Which cubic operators a lower bound can do without

Example 1: the molecule C₂H₅PSi (SMILES CP=C=[SiH2]), in the valence orbitals of 6-31G

The molecule C₂H₅PSi (SMILES CP=C=[SiH2], with its heavy atoms numbered from the left). Its nuclei are fixed at these points, in Å:
C1 −0.679 −2.338 0
P 0.687 −1.041 0
C3 −0.219 0.352 0
Si −0.115 2.103 0
H5 −0.579 −2.97 0.881
H6 −1.654 −1.86 0
H7 −0.579 −2.97 −0.881
H8 −0.25 2.94 −1.191
H9 −0.25 2.94 1.191
We keep 22 electrons in 21 localized RHF/6-31G valence orbitals, freeze 24 core electrons and leave out everything beyond the span of the intrinsic atomic orbitals (built on a minimal ANO-RCC basis). Filled in Hartree–Fock: 1 = σ(C1–P), 2 = σ(C1–H5), 3 = σ(C1–H6), 4 = σ(C1–H7), 5 = sp(P), 6 = σ(P–C3), 7 = πz(P–C3), 8 = σ(C3–Si), 9 = π(C3–Si), 10 = σ(Si–H8), 11 = σ(Si–H9). Empty: 12 = σ*(C1–P), 13 = σ*(C1–H5), 14 = σ*(C1–H6), 15 = σ*(C1–H7), 16 = σ*(P–C3), 17 = πz*(P–C3), 18 = σ*(C3–Si), 19 = π*(C3–Si), 20 = σ*(Si–H8), 21 = σ*(Si–H9).

H is the Hamiltonian in these orbitals, defined by its integrals rounded to doubles, and E₀ is its lowest singlet energy, in this finite basis and not the continuum. Energies are in millihartree, measured from the Hartree–Fock energy, rounded to −708.04838 hartree. Hartree–Fock means the solution that our iterations reach, which need not be the lowest. Bounds are proved, rounding errors included, and other numbers are only computed. The bounds are rounded outwards, and the windows between them come from the printed numbers. A solve can stop short of its optimum, usually by under 0.1 millihartree, so two solves of the same program can differ slightly.

A lower bound L comes from a semidefinite program that writes H − L as a sum of squares, plus terms that vanish at this electron number and spin. The P, Q and G conditions supply the squares O†O in which O is a sum of terms a_p a_q (P), of terms a†_p a†_q (Q), or of terms a†_p a_q and a constant (G). The T2′ condition supplies (C + u)†(C + u) + (C + v)(C + v)†, whose three-body parts cancel. Here C is a sum of cubic terms a†_p a_q a_r, and u and v are sums of single annihilators. We use the doublet part of T2′, in which C has spin ½ and is a sum of terms E_pq a_r, where E_pq = a†_p↑ a_q↑ + a†_p↓ a_q↓. The dual program minimizes the energy over one- and two-electron density matrices that give the vanishing terms a zero mean and no allowed square a negative one. No real state need have these relaxed density matrices. A square's mean is a quadratic form in its coefficients, so each condition says that this form's matrix has no negative eigenvalue. To write it, we normal-order the terms with respect to Hartree–Fock, and count distinct products of spin-orbital operators as orthonormal.

An upper bound comes from a trial state, for which we try two or more choices of orbitals and starting point, suggested by a rough solve with T2′, and keep the most promising. Apart from the bound, we compute the state's second-order perturbation correction, from a random sample of its terms if there are too many to sum.

A selected-CI trial state of about 1 million determinants in localized orbitals gives E₀ ≤ −253.5, and second-order perturbation theory would lower its energy by 0.93. P, Q and G give E₀ ≥ −344.3, so the window between the bounds is 90.8 wide.

The whole T2′ matrix has rows for 21³ = 9261 index triples pqr. It gives E₀ ≥ −257.6, a window of 4.1. We now shrink it. Each round tries removing each of several sets of triples, solves again, and keeps the removal that loses least per triple. We stop after 11 rounds, or sooner if we have lost 40% of the whole matrix's gain or have fewer than four candidates.

We sort the orbitals into classes: c = 7, 9, 17, 19 (most correlated, with an occupation in the trial state more than 0.1 from Hartree–Fock's); f = 1–6, 8, 10, 11 (other filled); e = 12–16, 18, 20, 21 (other empty). A pattern such as e†ce stands for the terms a†_p a_q a_r with p in e, one of q and r in c and the other in e, and ∗ is any orbital.

Two measures of a set come from the present certificate, before any new solve. Its weight is its share of the squared coefficients of all the cubic terms. Its deletion cost is the mean that the squares would have at the relaxed density matrices, where they now vanish, if we just deleted those terms.

We consider the patterns with at most one ∗. A round's candidates are those that hold between 5% and 60% of the remaining triples, counting as one any that would remove the same triples. We measure them all, or a random 50 if there are more. If there are more than eight, we try the five with the lowest ratio of deletion cost to (triples removed)^1.5, and three others at random.

Round 1, with 9261 triples. We try 8 of the 25 candidates.
set | triples | weight | deletion cost
c†fe | 576 | 1.4% | 0.44
c†f∗ | 1188 | 6.3% | 17.2
f†fe | 1296 | 17% | 10.1
f†f∗ | 2673 | 45% | 26.0
f†e∗ | 2448 | 19% | 54.2
e†e∗ | 2176 | 37% | 23.3
∗†ce | 1344 | 12% | 26.2
∗†fe | 3024 | 38% | 22.7
Losses (here and below, from the unrounded bounds), smallest first: c†fe 0.38, f†fe 1.8, c†f∗ 6.2, e†e∗ 7.2, f†e∗ 8.1, ∗†ce 9.0, ∗†fe 9.0, f†f∗ 9.1.
We remove c†fe, which leaves E₀ ≥ −258.0, a window of 4.5.

Round 2, with 8685 triples. We try 8 of the 24 candidates.
set | triples | weight | deletion cost
c†c∗ | 608 | 11% | 63.3
f†fe | 1296 | 17% | 10.1
f†f∗ | 2673 | 45% | 26.8
e†cf | 576 | 0.5% | 6.9
e†fe | 1152 | 20% | 12.1
e†ee | 512 | 8.1% | 5.1
e†e∗ | 2176 | 38% | 24.2
∗†fe | 2448 | 37% | 22.1
Losses, smallest first: e†ee 0.74, e†fe 1.8, f†fe 1.9, e†cf 3.3, e†e∗ 8.3, ∗†fe 8.7, f†f∗ 10.1, c†c∗ 19.4.
We remove e†ee, which leaves E₀ ≥ −258.8, a window of 5.3.

Round 3, with 8173 triples. We try 8 of the 23 candidates.
set | triples | weight | deletion cost
f†ce | 576 | 0.4% | 6.4
f†c∗ | 1368 | 16% | 18.2
f†fe | 1296 | 7.1% | 3.2
f†f∗ | 2673 | 43% | 27.3
f†e∗ | 2448 | 8.4% | 39.2
e†e∗ | 1664 | 42% | 30.4
∗†ff | 1701 | 23% | 71.8
∗†fe | 2448 | 38% | 24.7
Losses, smallest first: f†fe 1.6, f†ce 3.1, e†e∗ 7.5, f†c∗ 8.2, ∗†ff 9.5, f†e∗ 9.6, f†f∗ 10.5, ∗†fe 11.2.
We remove f†fe, which leaves E₀ ≥ −260.4, a window of 6.9.

Round 4, with 6877 triples. We try 8 of the 21 candidates.
set | triples | weight | deletion cost
f†ce | 576 | 0.4% | 6.5
f†c∗ | 1368 | 14% | 18.4
f†f∗ | 1377 | 38% | 29.4
f†e∗ | 1152 | 0.8% | 24.7
e†cf | 576 | 0.6% | 7.5
e†c∗ | 1216 | 12% | 17.9
e†ff | 648 | 1.6% | 64.1
∗†ce | 1344 | 12% | 26.6
Losses, smallest first: f†ce 3.6, e†cf 4.1, f†e∗ 8.0, e†c∗ 8.2, f†f∗ 8.9, f†c∗ 9.5, e†ff 12.1, ∗†ce 12.3.
We remove f†ce, which leaves E₀ ≥ −264.0, a window of 10.5.

Round 5, with 6301 triples. We try 8 of the 21 candidates.
set | triples | weight | deletion cost
c†e∗ | 512 | 1.4% | 9.0
f†cf | 648 | 14% | 14.2
f†f∗ | 1377 | 37% | 32.9
e†c∗ | 1216 | 14% | 24.9
e†e∗ | 1664 | 50% | 46.7
∗†cc | 336 | 5.4% | 40.9
∗†cf | 1512 | 18% | 40.4
∗†ee | 832 | 0.3% | 12.2
Losses, smallest first: f†cf 3.4, ∗†ee 4.8, c†e∗ 5.2, f†f∗ 9.8, e†c∗ 11.7, e†e∗ 12.9, ∗†cc 13.5, ∗†cf 20.9.
We remove f†cf, which leaves E₀ ≥ −267.4, a window of 13.9.

Round 6, with 5653 triples. We try 8 of the 19 candidates.
set | triples | weight | deletion cost
c†c∗ | 608 | 12% | 54.0
c†ff | 324 | 0.6% | 5.6
f†ff | 729 | 31% | 19.7
e†ce | 512 | 1.8% | 0.87
e†c∗ | 1216 | 3.6% | 10.7
e†e∗ | 1664 | 51% | 34.6
∗†ce | 768 | 3.8% | 9.5
∗†ee | 832 | 0.5% | 13.5
Losses, smallest first: e†ce 1.7, ∗†ee 5.2, f†ff 6.4, c†ff 7.2, ∗†ce 8.6, e†c∗ 11.3, e†e∗ 11.6, c†c∗ 28.5.
We remove e†ce, which leaves E₀ ≥ −269.1, a window of 15.6.

Round 7, with 5141 triples. We try 8 of the 16 candidates.
set | triples | weight | deletion cost
c†e∗ | 512 | 2.4% | 9.9
f†ff | 729 | 31% | 19.4
e†cf | 576 | 0.8% | 8.4
e†c∗ | 704 | 1.6% | 10.0
e†fe | 1152 | 50% | 33.5
∗†cc | 336 | 6.0% | 34.2
∗†ff | 1701 | 34% | 92.7
∗†ee | 832 | 0.5% | 14.5
Losses, smallest first: ∗†ee 5.9, f†ff 6.4, c†e∗ 7.7, e†cf 7.9, e†c∗ 9.6, e†fe 10.0, ∗†cc 16.2, ∗†ff 24.7.
We remove ∗†ee, which leaves E₀ ≥ −275.0, a window of 21.5.

Round 8, with 4309 triples. We try 8 of the 14 candidates.
set | triples | weight | deletion cost
c†cf | 288 | 6.1% | 16.2
c†ce | 256 | 3.0% | 7.1
c†c∗ | 608 | 13% | 52.7
c†ff | 324 | 0.6% | 5.5
f†ff | 729 | 28% | 15.3
e†cf | 576 | 0.8% | 8.5
e†c∗ | 704 | 1.8% | 10.2
e†fe | 1152 | 53% | 36.0
Losses, smallest first: c†ce 6.4, c†ff 8.4, f†ff 8.6, e†fe 12.8, e†cf 13.3, c†cf 14.5, e†c∗ 15.5, c†c∗ 31.9.
We remove e†fe, which leaves E₀ ≥ −287.7, a window of 34.2.

Round 9, with 3157 triples. We try 8 of the 13 candidates.
set | triples | weight | deletion cost
c†ce | 256 | 9.3% | 8.8
c†c∗ | 608 | 31% | 50.5
c†ff | 324 | 1.8% | 6.0
c†f∗ | 612 | 13% | 20.9
f†ff | 729 | 52% | 8.8
e†cf | 576 | 1.9% | 8.1
e†c∗ | 704 | 3.9% | 9.8
∗†cf | 864 | 13% | 23.1
Losses, smallest first: c†ce 7.4, f†ff 7.8, c†ff 9.2, e†cf 13.9, e†c∗ 15.8, c†f∗ 22.9, ∗†cf 26.1, c†c∗ 33.4.
We remove f†ff, which leaves E₀ ≥ −295.6, a window of 42.1.

Of the 86.7 that the whole matrix gains over P, Q and G, 88% of the triples keep 99%, 61% of the triples keep 89% and 26% of the triples keep 56%.

Example 2: the molecule CH₄SSi (SMILES C=[SiH]S) with its C–Si bond stretched to 2.30 Å, in the valence orbitals of 6-31G

The definitions and methods carry over from above, with every symbol now referring to this example.

The molecule CH₄SSi (SMILES C=[SiH]S), with its C–Si bond stretched from 1.75 to 2.30 Å. Its nuclei are fixed at these points, in Å:
C 0.904 −2.215 0
Si −0.622 −0.494 0
S 0.088 1.539 0
H4 1.966 −2.036 0
H5 0.605 −3.247 0
H6 −2.06 −0.35 0
H7 1.371 1.222 0
We keep 18 electrons in 16 localized RHF/6-31G valence orbitals, freeze 22 core electrons and leave out everything beyond the span of the intrinsic atomic orbitals (built on a minimal ANO-RCC basis). Filled in Hartree–Fock: 1 = σ(C–Si), 2 = π(C–Si), 3 = σ(C–H4), 4 = σ(C–H5), 5 = σ(Si–S), 6 = σ(Si–H6), 7 = sp(S), 8 = p(S), 9 = σ(S–H7). Empty: 10 = σ*(C–Si), 11 = π*(C–Si), 12 = σ*(C–H4), 13 = σ*(C–H5), 14 = σ*(Si–S), 15 = σ*(Si–H6), 16 = σ*(S–H7).

Energies are in millihartree, measured from the Hartree–Fock energy, rounded to −726.37137 hartree.

A selected-CI trial state of about 2 million determinants in localized orbitals gives E₀ ≤ −192.6, and second-order perturbation theory would lower its energy by less than 0.01. P, Q and G give E₀ ≥ −243.7, so the window between the bounds is 51.1 wide.

The whole T2′ matrix has rows for 16³ = 4096 index triples pqr. It gives E₀ ≥ −194.9, a window of 2.3. We now shrink it.

We sort the orbitals into classes: n = 7, 8 (filled, on one atom); f = 1–6, 9 (other filled); e = 10–16 (empty). A pattern such as e†ne stands for the terms a†_p a_q a_r with p in e, one of q and r in n and the other in e.

We consider the patterns with a class for every index.

Round 1, with 4096 triples.
set | triples | weight | deletion cost
f†ff | 343 | 16% | 9.0
f†fe | 686 | 20% | 14.7
f†ee | 343 | 2.6% | 54.0
e†ff | 343 | 2.7% | 56.1
e†fe | 686 | 24% | 15.6
e†ee | 343 | 8.7% | 5.2
Losses (here and below, from the unrounded bounds), smallest first: f†ff 0.98, e†ee 1.4, f†fe 2.7, e†fe 3.0, e†ff 3.6, f†ee 4.1.
We remove f†ff, which leaves E₀ ≥ −195.9, a window of 3.3.

Round 2, with 3753 triples. We try 8 of the 10 candidates.
set | triples | weight | deletion cost
n†fe | 196 | 1.6% | 0.61
f†nf | 196 | 5.0% | 4.1
f†ne | 196 | 2.8% | 1.5
f†ee | 343 | 2.7% | 65.3
e†nf | 196 | 0.2% | 3.9
e†ne | 196 | 4.5% | 3.9
e†fe | 686 | 9.1% | 8.0
e†ee | 343 | 22% | 14.4
Losses, smallest first: f†nf 0.17, f†ne 0.21, e†ne 0.28, n†fe 0.31, e†nf 0.63, e†ee 2.7, e†fe 3.1, f†ee 6.4.
We remove f†nf, which leaves E₀ ≥ −196.1, a window of 3.5.

Round 3, with 3557 triples. We try 8 of the 9 candidates.
set | triples | weight | deletion cost
n†fe | 196 | 1.9% | 0.79
f†ne | 196 | 1.8% | 0.66
f†ee | 343 | 2.7% | 66.4
e†nf | 196 | 0.1% | 2.6
e†ne | 196 | 0.6% | 0.05
e†ff | 343 | 1.3% | 32.2
e†fe | 686 | 8.9% | 7.9
e†ee | 343 | 26% | 18.2
Losses, smallest first: f†ne 0.20, e†ne 0.21, n†fe 0.56, e†nf 0.72, e†fe 3.2, e†ee 3.2, e†ff 4.0, f†ee 6.9.
We remove f†ne, which leaves E₀ ≥ −196.3, a window of 3.7.

Round 4, with 3361 triples.
set | triples | weight | deletion cost
n†fe | 196 | 2.2% | 1.1
f†fe | 686 | 41% | 33.1
f†ee | 343 | 2.7% | 65.5
e†nf | 196 | 0.1% | 2.4
e†ne | 196 | 0.6% | 0.34
e†ff | 343 | 1.4% | 33.1
e†fe | 686 | 9.2% | 8.1
e†ee | 343 | 27% | 18.4
Losses, smallest first: e†ne 0.23, n†fe 0.65, e†nf 1.0, e†ee 3.2, e†fe 3.3, e†ff 4.1, f†fe 7.1, f†ee 7.1.
We remove e†ne, which leaves E₀ ≥ −196.5, a window of 3.9.

Round 5, with 3165 triples.
set | triples | weight | deletion cost
n†fe | 196 | 2.3% | 1.1
f†fe | 686 | 42% | 33.1
f†ee | 343 | 2.7% | 65.4
e†nf | 196 | 0.1% | 2.2
e†ff | 343 | 1.3% | 32.3
e†fe | 686 | 9.0% | 7.9
e†ee | 343 | 27% | 18.5
Losses, smallest first: n†fe 0.71, e†nf 1.1, e†fe 3.4, e†ee 3.5, e†ff 4.2, f†fe 7.2, f†ee 7.3.
We remove n†fe, which leaves E₀ ≥ −197.2, a window of 4.6.

Round 6, with 2969 triples.
set | triples | weight | deletion cost
f†fe | 686 | 44% | 33.0
f†ee | 343 | 3.0% | 62.6
e†nf | 196 | 0.1% | 2.6
e†ff | 343 | 1.6% | 33.6
e†fe | 686 | 10% | 7.1
e†ee | 343 | 28% | 16.4
Losses, smallest first: e†nf 1.4, e†fe 3.4, e†ee 3.4, e†ff 4.3, f†fe 7.3, f†ee 7.5.
We remove e†fe, which leaves E₀ ≥ −200.6, a window of 8.0.

Round 7, with 2283 triples.
set | triples | weight | deletion cost
f†fe | 686 | 53% | 40.4
f†ee | 343 | 2.6% | 54.9
e†nf | 196 | 0.1% | 2.5
e†ff | 343 | 1.2% | 24.9
e†ee | 343 | 32% | 18.0
Losses, smallest first: e†nf 1.7, e†ff 6.7, e†ee 7.7, f†ee 12.2, f†fe 12.3.
We remove e†nf, which leaves E₀ ≥ −202.3, a window of 9.7.

Round 8, with 2087 triples.
set | triples | weight | deletion cost
f†fe | 686 | 57% | 36.7
f†ee | 343 | 2.8% | 58.4
e†ff | 343 | 1.0% | 20.0
e†ee | 343 | 30% | 16.6
Losses, smallest first: e†ff 6.0, e†ee 7.4, f†fe 12.0, f†ee 13.5.
We remove e†ff, which leaves E₀ ≥ −208.3, a window of 15.7.

Round 9, with 1744 triples.
set | triples | weight | deletion cost
n†ff | 98 | 0.5% | 0.20
n†ee | 98 | 0.2% | 3.7
f†fe | 686 | 54% | 30.1
f†ee | 343 | 3.2% | 61.0
e†ee | 343 | 35% | 14.7
Losses, smallest first: n†ff 0.23, n†ee 2.4, e†ee 8.3, f†fe 12.3, f†ee 20.7.
We remove n†ff, which leaves E₀ ≥ −208.5, a window of 15.9.

Round 10, with 1646 triples.
set | triples | weight | deletion cost
n†ee | 98 | 0.2% | 3.6
f†fe | 686 | 54% | 30.0
f†ee | 343 | 3.3% | 60.9
e†ee | 343 | 35% | 14.5
Losses, smallest first: n†ee 2.9, e†ee 8.3, f†fe 12.3, f†ee 20.9.
We remove f†fe, which leaves E₀ ≥ −220.9, a window of 28.3.

Of the 48.8 that the whole matrix gains over P, Q and G, 82% of the triples keep 97%, 56% of the triples keep 88% and 23% of the triples keep 47%.

Example 3: the molecule CH₂NOP (SMILES OP1C=N1) with its P–O–H5 angle at 180°, in the valence orbitals of 6-31G

The definitions and methods carry over from above, with every symbol now referring to this example.

The molecule CH₂NOP (SMILES OP1C=N1), with its P–O–H5 angle set to 180°. Its nuclei are fixed at these points, in Å:
O −0.171 0.59 −1.346
P 0.356 0.561 0.224
C 0.243 −1.195 0.484
N −0.794 −0.626 0.911
H5 −0.476 0.606 −2.253
H6 0.608 −2.195 0.381
We keep 22 electrons in 18 localized RHF/6-31G valence orbitals, freeze 16 core electrons and leave out everything beyond the span of the intrinsic atomic orbitals (built on a minimal ANO-RCC basis). Filled in Hartree–Fock: 1 = p(O), 2 = p′(O), 3 = σ(O–P), 4 = σ(O–H5), 5 = sp(P), 6 = σ(P–C), 7 = σ(P–N), 8 = σ(C–N), 9 = π(C–N), 10 = σ(C–H6), 11 = sp(N). Empty: 12 = σ*(O–P), 13 = σ*(O–H5), 14 = σ*(P–C), 15 = σ*(P–N), 16 = σ*(C–N), 17 = π*(C–N), 18 = σ*(C–H6).

Energies are in millihartree, measured from the Hartree–Fock energy, rounded to −508.83004 hartree.

A selected-CI trial state of about 1 million determinants in localized orbitals gives E₀ ≤ −211.8, and second-order perturbation theory would lower its energy by 0.27. P, Q and G give E₀ ≥ −275.8, so the window between the bounds is 64.0 wide.

The whole T2′ matrix has rows for 18³ = 5832 index triples pqr. It gives E₀ ≥ −214.7, a window of 2.9. We now shrink it.

We sort the orbitals into classes: π = 9 (filled π); Π = 17 (empty π); f = 1–8, 10, 11 (other filled); e = 12–16, 18 (other empty). A pattern such as e†πe stands for the terms a†_p a_q a_r with p in e, one of q and r in π and the other in e, and ∗ is any orbital.

We consider the patterns with at most one ∗.

Round 1, with 5832 triples. We try 8 of the 16 candidates.
set | triples | weight | deletion cost
f†π∗ | 350 | 2.8% | 1.3
f†ff | 1000 | 23% | 8.2
f†fe | 1200 | 37% | 16.7
f†f∗ | 2600 | 65% | 26.0
e†fe | 720 | 13% | 8.2
e†e∗ | 1080 | 24% | 14.6
∗†ff | 1800 | 25% | 59.5
∗†fe | 2160 | 51% | 25.1
Losses (here and below, from the unrounded bounds), smallest first: f†π∗ 0.87, f†ff 1.6, e†fe 1.7, f†fe 3.2, ∗†ff 6.2, e†e∗ 6.6, ∗†fe 10.2, f†f∗ 11.7.
We remove f†ff, which leaves E₀ ≥ −216.3, a window of 4.5.

Round 2, with 4832 triples. We try 8 of the 17 candidates.
set | triples | weight | deletion cost
π†f∗ | 260 | 1.6% | 1.9
f†π∗ | 350 | 2.0% | 1.3
f†f∗ | 1600 | 65% | 31.0
e†fe | 720 | 4.4% | 2.5
e†e∗ | 1080 | 25% | 16.5
∗†πf | 360 | 1.9% | 8.5
∗†Πf | 360 | 5.8% | 3.9
∗†fe | 2160 | 64% | 30.2
Losses, smallest first: π†f∗ 0.70, f†π∗ 1.3, e†fe 1.6, ∗†πf 1.9, ∗†Πf 2.1, e†e∗ 7.1, f†f∗ 10.1, ∗†fe 14.6.
We remove e†fe, which leaves E₀ ≥ −217.9, a window of 6.1.

Round 3, with 4112 triples. We try 8 of the 21 candidates.
set | triples | weight | deletion cost
π†f∗ | 260 | 1.9% | 2.4
f†π∗ | 350 | 2.2% | 1.5
f†Π∗ | 350 | 5.7% | 14.5
f†f∗ | 1600 | 67% | 33.8
e†Π∗ | 210 | 2.7% | 2.5
e†ee | 216 | 20% | 14.1
∗†Πf | 360 | 6.1% | 4.4
∗†fe | 1440 | 61% | 31.6
Losses, smallest first: π†f∗ 0.79, e†Π∗ 0.87, f†π∗ 1.4, ∗†Πf 2.2, f†Π∗ 4.0, e†ee 4.6, ∗†fe 13.0, f†f∗ 14.0.
We remove π†f∗, which leaves E₀ ≥ −218.7, a window of 6.9.

Round 4, with 3852 triples. We try 8 of the 22 candidates.
set | triples | weight | deletion cost
f†πf | 200 | 1.9% | 0.43
f†π∗ | 350 | 2.9% | 1.5
f†f∗ | 1600 | 69% | 34.8
e†Π∗ | 210 | 3.2% | 2.6
e†ff | 600 | 0.6% | 22.3
e†e∗ | 360 | 23% | 15.5
∗†Πf | 340 | 6.8% | 3.3
∗†fe | 1320 | 61% | 31.0
Losses, smallest first: f†πf 0.43, e†Π∗ 1.2, ∗†Πf 2.1, f†π∗ 2.3, e†e∗ 5.6, e†ff 7.1, ∗†fe 12.7, f†f∗ 14.9.
We remove f†πf, which leaves E₀ ≥ −219.1, a window of 7.3.

Round 5, with 3652 triples. We try 8 of the 19 candidates.
set | triples | weight | deletion cost
f†fe | 1200 | 62% | 31.6
f†f∗ | 1400 | 69% | 34.8
e†Π∗ | 210 | 3.1% | 2.8
e†ee | 216 | 20% | 13.4
∗†Πf | 340 | 6.4% | 3.5
∗†Πe | 216 | 4.7% | 23.6
∗†fe | 1320 | 63% | 31.6
∗†ee | 648 | 21% | 68.7
Losses, smallest first: e†Π∗ 1.3, ∗†Πf 2.4, e†ee 4.7, ∗†Πe 6.6, f†fe 12.9, ∗†fe 13.1, f†f∗ 14.5, ∗†ee 14.8.
We remove e†Π∗, which leaves E₀ ≥ −220.4, a window of 8.6.

Round 6, with 3442 triples. We try 8 of the 18 candidates.
set | triples | weight | deletion cost
f†Πf | 200 | 2.9% | 0.94
f†fe | 1200 | 66% | 29.5
f†f∗ | 1400 | 69% | 30.5
e†π∗ | 198 | 0.3% | 2.4
e†ff | 600 | 0.8% | 23.8
e†ee | 216 | 21% | 12.6
∗†Πf | 220 | 3.1% | 1.3
∗†fe | 1320 | 66% | 29.8
Losses, smallest first: f†Πf 1.2, e†π∗ 1.5, ∗†Πf 1.9, e†ee 4.5, e†ff 7.9, f†fe 12.9, ∗†fe 13.5, f†f∗ 13.9.
We remove f†Πf, which leaves E₀ ≥ −221.6, a window of 9.8.

Round 7, with 3242 triples. We try 8 of the 14 candidates.
set | triples | weight | deletion cost
Π†f∗ | 260 | 1.3% | 7.8
f†fe | 1200 | 67% | 29.7
f†e∗ | 1800 | 70% | 86.6
e†π∗ | 198 | 0.3% | 2.2
e†ee | 216 | 22% | 12.8
∗†πe | 216 | 2.5% | 4.2
∗†fe | 1320 | 68% | 29.9
∗†ee | 648 | 24% | 65.9
Losses, smallest first: e†π∗ 1.5, ∗†πe 1.6, Π†f∗ 4.0, e†ee 4.6, f†fe 12.7, ∗†fe 13.5, ∗†ee 15.5, f†e∗ 26.3.
We remove ∗†πe, which leaves E₀ ≥ −223.2, a window of 11.4.

Round 8, with 3026 triples. We try 8 of the 11 candidates.
set | triples | weight | deletion cost
Π†e∗ | 168 | 0.9% | 0.54
f†fe | 1200 | 71% | 36.7
f†ee | 360 | 1.5% | 49.2
f†e∗ | 1680 | 72% | 91.0
e†ff | 600 | 0.7% | 24.1
e†f∗ | 720 | 0.8% | 25.8
∗†fe | 1320 | 71% | 36.9
∗†ee | 648 | 25% | 70.2
Losses, smallest first: Π†e∗ 1.5, e†ff 8.3, e†f∗ 9.0, f†ee 13.1, f†fe 14.1, ∗†fe 14.8, ∗†ee 16.2, f†e∗ 26.0.
We remove Π†e∗, which leaves E₀ ≥ −224.7, a window of 12.9.

Round 9, with 2858 triples. We try 8 of the 9 candidates.
set | triples | weight | deletion cost
f†fe | 1200 | 72% | 38.1
f†ee | 360 | 1.4% | 47.2
f†e∗ | 1680 | 73% | 90.2
e†ff | 600 | 0.7% | 24.5
e†f∗ | 720 | 0.8% | 26.2
e†ee | 216 | 23% | 18.9
∗†ff | 700 | 0.8% | 25.1
∗†ee | 612 | 25% | 68.3
Losses, smallest first: e†ee 5.1, e†ff 8.8, ∗†ff 9.0, e†f∗ 9.5, f†ee 12.7, f†fe 14.4, ∗†ee 15.7, f†e∗ 26.1.
We remove f†fe, which leaves E₀ ≥ −239.1, a window of 27.3.

Round 10, with 1658 triples. We try 8 of the 15 candidates.
set | triples | weight | deletion cost
Π†ff | 100 | 0.3% | 0.83
Π†f∗ | 140 | 8.6% | 8.1
f†Π∗ | 150 | 6.1% | 8.8
e†πf | 120 | 0.6% | 1.5
e†π∗ | 126 | 0.6% | 1.7
e†ff | 600 | 11% | 32.3
e†f∗ | 720 | 12% | 34.0
e†ee | 216 | 42% | 2.7
Losses, smallest first: Π†ff 0.59, e†πf 1.5, e†π∗ 1.6, f†Π∗ 4.8, e†ee 5.7, Π†f∗ 7.6, e†ff 10.9, e†f∗ 11.1.
We remove Π†ff, which leaves E₀ ≥ −239.7, a window of 27.9.

Of the 61.1 that the whole matrix gains over P, Q and G, 83% of the triples keep 97%, 56% of the triples keep 89% and 27% of the triples keep 59%.

Example 4: the molecule CH₂NOP (SMILES OC1=NP1), in the valence orbitals of 6-31G

The definitions and methods carry over from above, with every symbol now referring to this example.

The molecule CH₂NOP (SMILES OC1=NP1). Its nuclei are fixed at these points, in Å:
O −0.003 −0.439 −1.757
C 0 0.048 −0.556
N 0.027 1.133 0.082
P −0.099 −0.297 1.192
H5 0.024 0.261 −2.431
H6 1.29 −0.518 1.37
We keep 22 electrons in 18 localized RHF/6-31G valence orbitals, freeze 16 core electrons and leave out everything beyond the span of the intrinsic atomic orbitals (built on a minimal ANO-RCC basis). Filled in Hartree–Fock: 1 = sp(O), 2 = p(O), 3 = σ(O–C), 4 = σ(O–H5), 5 = σ(C–N), 6 = π(C–N), 7 = σ(C–P), 8 = sp(N), 9 = σ(N–P), 10 = sp(P), 11 = σ(P–H6). Empty: 12 = σ*(O–C), 13 = σ*(O–H5), 14 = σ*(C–N), 15 = π*(C–N), 16 = σ*(C–P), 17 = σ*(N–P), 18 = σ*(P–H6).

Energies are in millihartree, measured from the Hartree–Fock energy, rounded to −508.82419 hartree.

A selected-CI trial state of about 1.8 million determinants in localized orbitals gives E₀ ≤ −229.1, and second-order perturbation theory would lower its energy by 0.17. P, Q and G give E₀ ≥ −294.3, so the window between the bounds is 65.2 wide.

The whole T2′ matrix has rows for 18³ = 5832 index triples pqr. It gives E₀ ≥ −232.1, a window of 3.0. We now shrink it.

We sort the orbitals into classes: π = 6 (filled π); Π = 15 (empty π); f = 1–5, 7–11 (other filled); e = 12–14, 16–18 (other empty). A pattern such as e†πe stands for the terms a†_p a_q a_r with p in e, one of q and r in π and the other in e, and ∗ is any orbital.

We consider the patterns with at most one ∗.

Round 1, with 5832 triples. We try 8 of the 16 candidates.
set | triples | weight | deletion cost
f†π∗ | 350 | 3.9% | 1.7
f†ff | 1000 | 25% | 9.6
f†fe | 1200 | 28% | 12.7
f†f∗ | 2600 | 62% | 26.2
e†ff | 600 | 1.7% | 47.2
e†fe | 720 | 14% | 9.4
e†f∗ | 1560 | 16% | 62.1
∗†fe | 2160 | 43% | 22.5
Losses (here and below, from the unrounded bounds), smallest first: f†π∗ 0.88, f†ff 1.6, e†fe 1.8, f†fe 3.2, e†ff 3.7, e†f∗ 7.1, ∗†fe 10.2, f†f∗ 12.7.
We remove f†ff, which leaves E₀ ≥ −233.8, a window of 4.7.

Round 2, with 4832 triples. We try 8 of the 17 candidates.
set | triples | weight | deletion cost
π†f∗ | 260 | 1.8% | 1.8
f†π∗ | 350 | 2.7% | 1.5
f†Π∗ | 350 | 14% | 24.4
f†fe | 1200 | 52% | 27.7
f†f∗ | 1600 | 66% | 35.6
e†fe | 720 | 2.7% | 1.5
e†f∗ | 1560 | 3.6% | 29.6
∗†fe | 2160 | 55% | 29.3
Losses, smallest first: π†f∗ 0.69, f†π∗ 1.2, e†fe 1.4, f†Π∗ 5.3, e†f∗ 8.5, f†fe 8.8, f†f∗ 11.1, ∗†fe 14.6.
We remove e†fe, which leaves E₀ ≥ −235.2, a window of 6.1.

Round 3, with 4112 triples. We try 8 of the 21 candidates.
set | triples | weight | deletion cost
π†f∗ | 260 | 1.9% | 2.0
Π†f∗ | 260 | 0.9% | 7.7
f†π∗ | 350 | 2.9% | 1.8
f†fe | 1200 | 52% | 30.9
f†f∗ | 1600 | 67% | 39.7
e†Π∗ | 210 | 4.9% | 4.8
e†f∗ | 840 | 0.9% | 25.3
∗†fe | 1440 | 53% | 31.3
Losses, smallest first: π†f∗ 0.75, e†Π∗ 0.99, f†π∗ 1.3, Π†f∗ 2.5, e†f∗ 7.1, f†fe 12.7, ∗†fe 13.2, f†f∗ 15.2.
We remove π†f∗, which leaves E₀ ≥ −236.0, a window of 6.9.

Round 4, with 3852 triples. We try 8 of the 22 candidates.
set | triples | weight | deletion cost
f†πf | 200 | 2.1% | 0.96
f†π∗ | 350 | 3.5% | 2.5
f†Π∗ | 350 | 15% | 25.4
f†fe | 1200 | 53% | 30.6
f†f∗ | 1600 | 69% | 40.3
e†f∗ | 840 | 0.9% | 26.0
∗†πe | 216 | 2.3% | 3.1
∗†fe | 1320 | 53% | 30.6
Losses, smallest first: f†πf 0.55, ∗†πe 1.6, f†π∗ 2.4, f†Π∗ 7.6, e†f∗ 8.0, f†fe 12.9, ∗†fe 13.1, f†f∗ 16.2.
We remove f†πf, which leaves E₀ ≥ −236.5, a window of 7.4.

Round 5, with 3652 triples. We try 8 of the 19 candidates.
set | triples | weight | deletion cost
f†Πf | 200 | 16% | 8.5
f†Π∗ | 350 | 17% | 25.6
f†fe | 1200 | 53% | 31.0
f†f∗ | 1400 | 68% | 40.6
f†ee | 360 | 1.8% | 61.8
e†π∗ | 210 | 0.4% | 3.0
∗†πe | 216 | 1.9% | 2.9
∗†fe | 1320 | 53% | 31.0
Losses, smallest first: e†π∗ 1.5, ∗†πe 1.7, f†Πf 2.9, f†Π∗ 8.5, f†fe 13.3, f†ee 13.5, ∗†fe 13.5, f†f∗ 15.7.
We remove e†π∗, which leaves E₀ ≥ −238.0, a window of 8.9.

Round 6, with 3442 triples. We try 8 of the 18 candidates.
set | triples | weight | deletion cost
Π†e∗ | 180 | 1.6% | 2.4
f†Π∗ | 350 | 16% | 26.2
f†fe | 1200 | 55% | 33.2
f†f∗ | 1400 | 70% | 42.5
e†f∗ | 720 | 0.6% | 18.7
e†ee | 216 | 15% | 14.2
e†e∗ | 288 | 20% | 19.2
∗†fe | 1320 | 56% | 33.2
Losses, smallest first: Π†e∗ 1.0, e†ee 5.6, e†e∗ 6.6, e†f∗ 7.2, f†Π∗ 9.5, f†fe 13.7, ∗†fe 14.0, f†f∗ 15.7.
We remove Π†e∗, which leaves E₀ ≥ −239.0, a window of 9.9.

Round 7, with 3262 triples. We try 8 of the 15 candidates.
set | triples | weight | deletion cost
f†fe | 1200 | 56% | 37.4
f†f∗ | 1400 | 70% | 47.5
f†e∗ | 1800 | 59% | 113
e†ff | 600 | 0.5% | 18.3
e†f∗ | 720 | 0.6% | 18.7
e†ee | 216 | 16% | 18.6
∗†Πf | 340 | 15% | 9.6
∗†ff | 700 | 0.5% | 20.6
Losses, smallest first: ∗†Πf 3.9, e†ee 5.8, e†ff 7.2, e†f∗ 7.8, ∗†ff 8.0, f†fe 14.5, f†f∗ 16.9, f†e∗ 30.3.
We remove e†f∗, which leaves E₀ ≥ −246.8, a window of 17.7.

Round 8, with 2542 triples. We try 8 of the 13 candidates.
set | triples | weight | deletion cost
Π†f∗ | 140 | 0.2% | 2.5
f†π∗ | 150 | 2.5% | 3.3
f†Π∗ | 350 | 17% | 23.5
f†fe | 1200 | 56% | 45.4
f†f∗ | 1400 | 71% | 53.7
∗†πe | 132 | 1.7% | 3.0
∗†Πf | 220 | 16% | 7.6
∗†ee | 612 | 17% | 87.5
Losses, smallest first: Π†f∗ 2.2, ∗†πe 2.4, f†π∗ 2.6, ∗†Πf 3.9, f†Π∗ 12.1, f†fe 17.5, f†f∗ 20.3, ∗†ee 25.4.
We remove f†f∗, which leaves E₀ ≥ −267.1, a window of 38.0.

Of the 62.2 that the whole matrix gains over P, Q and G, 83% of the triples keep 97%, 56% of the triples keep 89% and 20% of the triples keep 44%.